A local average in the repulsive lattice gas on the Lieb lattice

The infinite Lieb lattice has sites A, B and C in each cell (x,y). The bonds are A–B, A–B(−1,0), A–C, A–C(0,−1) and their translates, where a bare letter means cell 0. Each site holds n = 0 or 1 particles. The Boltzmann weight has a factor (2/5)^(nᵢnⱼ) for each bond and 8^nᵢ for each site. Bound ⟨nᵢ⟩ on site B, averaged over the lattice's symmetries, in any periodic Gibbs state.

Bounds are rounded outwards (lower ones down, upper ones up), and the gaps between them come from the printed numbers.

Averaging over lattice symmetries keeps a state Gibbs. In a Gibbs state any finite set of free sites has Boltzmann probabilities given its boundary (the Dobrushin–Lanford–Ruelle equations), but the boundary's distribution is unknown. So any quantity's average lies between its least and greatest conditional mean, and terms that average to zero by symmetry may be added to it first. The tables give these conditional means, with one boundary state for each distinct row of means, and in each ⟨X⟩ is the wanted average.

Let site 0 = B be free, with the boundary 1 = A, 2 = A(1,0). Take X = n₀.
boundary | odds 0:1 | X
00 | 1:8 | 8/9
01 | 5:16 | 16/21
11 | 25:32 | 32/57
X is least at 11, so ⟨X⟩ ≥ 32/57. X is greatest at 00, so ⟨X⟩ ≤ 8/9.

Let sites 0 = B(−1,0) and 1 = A be free, with the boundary 2 = A(−1,0), 3 = B, 4 = C, 5 = C(0,−1). Take X = n₀, Y = n₀n₂, V = (n₁n₄ + n₁n₅)/2 and W = n₃. By symmetry ⟨Y⟩ = ⟨V⟩ and ⟨X⟩ = ⟨W⟩.
boundary | odds 00:01:10:11 | X | Y | V | W | X + (26/95)(Y − V) + (2/23)(X − W) | X + (7/32)(Y − V) + (2/55)(X − W)
0000 | 5:40:40:128 | 56/71 | 0 | 0 | 0 | 0.857 | 0.817
0001 | 25:80:200:256 | 152/187 | 0 | 56/187 | 0 | 0.802 | 0.777
0011 | 125:160:1000:512 | 504/599 | 0 | 224/599 | 0 | 0.812 | 0.790
0100 | 25:80:200:256 | 152/187 | 0 | 0 | 1 | 0.797 | 0.806
0101 | 125:160:1000:512 | 504/599 | 0 | 112/599 | 1 | 0.7764 | 0.795
0111 | 625:320:5000:1024 | 0.8644 | 0 | 0.1929 | 1 | 0.800 | 0.817
1000 | 25:200:80:256 | 112/187 | 112/187 | 0 | 0 | 0.815 | 0.752
1001 | 125:400:400:512 | 304/479 | 304/479 | 152/479 | 0 | 0.777 | 0.727
1011 | 625:800:2000:1024 | 0.6797 | 0.6797 | 0.4100 | 0 | 0.813 | 0.763
1100 | 125:400:400:512 | 304/479 | 304/479 | 0 | 1 | 0.777 | 0.760
1101 | 625:800:2000:1024 | 0.680 | 0.680 | 0.205 | 1 | 0.782 | 0.772
1111 | 3125:1600:10000:2048 | 0.7182973 | 0.7182973 | 0.2174924 | 1 | 0.831 | 0.817605
X + (26/95)(Y − V) + (2/23)(X − W) is least at 0101, so ⟨X⟩ ≥ 0.7764. X + (7/32)(Y − V) + (2/55)(X − W) is greatest at 1111, so ⟨X⟩ ≤ 0.8177.

Let sites 0 = B(−1,0), 1 = A and 2 = B be free, with the boundary 3 = A(−1,0), 4 = C, 5 = C(0,−1), 6 = A(1,0). Take X = (n₀ + n₂)/2, Y = (n₀n₃ + n₂n₆)/2, V = (n₁n₄ + n₁n₅)/2 and W = (n₄ + n₅)/2. By symmetry ⟨Y⟩ = ⟨V⟩ and ⟨X⟩ = ⟨W⟩.
boundary | X | Y | V | W | X + (2/7)(Y − V) + (1/22)(X − W) | X + (3/13)(Y − V) + (1/335)(X − W)
0000 | 0.80821 | 0 | 0 | 0 | 0.845 | 0.81062
0001 | 0.7158 | 0.3138 | 0 | 0 | 0.838 | 0.790
0010 | 0.8367 | 0 | 0.2053 | 1/2 | 0.793 | 0.790
0011 | 0.7521 | 0.3361 | 152/679 | 1/2 | 0.796 | 0.779
0110 | 0.8612 | 0 | 0.2180 | 1 | 0.7926 | 0.810
0111 | 0.785 | 0.356 | 0.245 | 1 | 0.807 | 0.810
1001 | 0.621 | 0.621 | 0 | 0 | 0.827 | 0.766
1011 | 0.6646 | 0.6646 | 0.2427 | 1/2 | 0.793 | 0.762
1111 | 0.707 | 0.707 | 0.274 | 1 | 0.817 | 0.806
X + (2/7)(Y − V) + (1/22)(X − W) is least at 0110, so ⟨X⟩ ≥ 0.7926. X + (3/13)(Y − V) + (1/335)(X − W) is greatest at 0000, so ⟨X⟩ ≤ 0.8107.

Using every such identity gives a linear program for the boundary states' probabilities. Each row below adds one set of free sites, which replaces any that it contains. Gaps are relative to |⟨nᵢ⟩|, which is 0.801 at the last row's midpoint.
region added | unknowns | ⟨nᵢ⟩ ≥ | ⟨nᵢ⟩ ≤ | gap | time
each single site | 9 | 0.775 | 0.814 | 4.9% | <0.01 s
B(−1,0), A | 12 | 0.794 | 0.806 | 1.5% | <0.01 s
B(−1,0), A, B | 9 | 0.7969 | 0.8033 | 0.80% | <0.01 s
C(0,−1), B(−1,0), A | 19 | 0.7985 | 0.8021 | 0.45% | 0.01 s
C(0,−1), B(−1,0), A, B | 12 | 0.7985 | 0.8021 | 0.45% | <0.01 s
C(0,−1), B(−1,0), A, B, C | 6 | 0.7985 | 0.8016 | 0.39% | <0.01 s
C(0,−1), B(−1,0), A, B, C, A(0,1) | 40 | 0.80061 | 0.80111 | 0.062% | 0.03 s
B(−1,0), A, B, C, B(−1,1), A(0,1), B(0,1) | 64 | 0.80073 | 0.80104 | 0.039% | 0.07 s
C(0,−1), B(−1,0), A, B, C, B(−1,1), A(0,1), B(0,1) | 40 | 0.80080 | 0.80101 | 0.026% | 0.09 s
C(0,−1), B(−1,0), A, B, C, B(−1,1), A(0,1), B(0,1), C(0,1) | 24 | 0.80084 | 0.80099 | 0.019% | 0.07 s

In row 9, the range is [0.7543, 0.8151] from one region and its own symmetries alone, [0.8006, 0.8012] with identities between single sites and [0.8007, 0.8011] with those between pairs. With the weight (2/5)^(nᵢnⱼ) changed to w^(nᵢnⱼ), row 9 gives [0.8626, 0.8630] at w = 1/6, [0.8388, 0.8394] at w = 1/4, [0.8064, 0.8065] at w = 3/5 and [0.8371, 0.8372] at w = 3/4.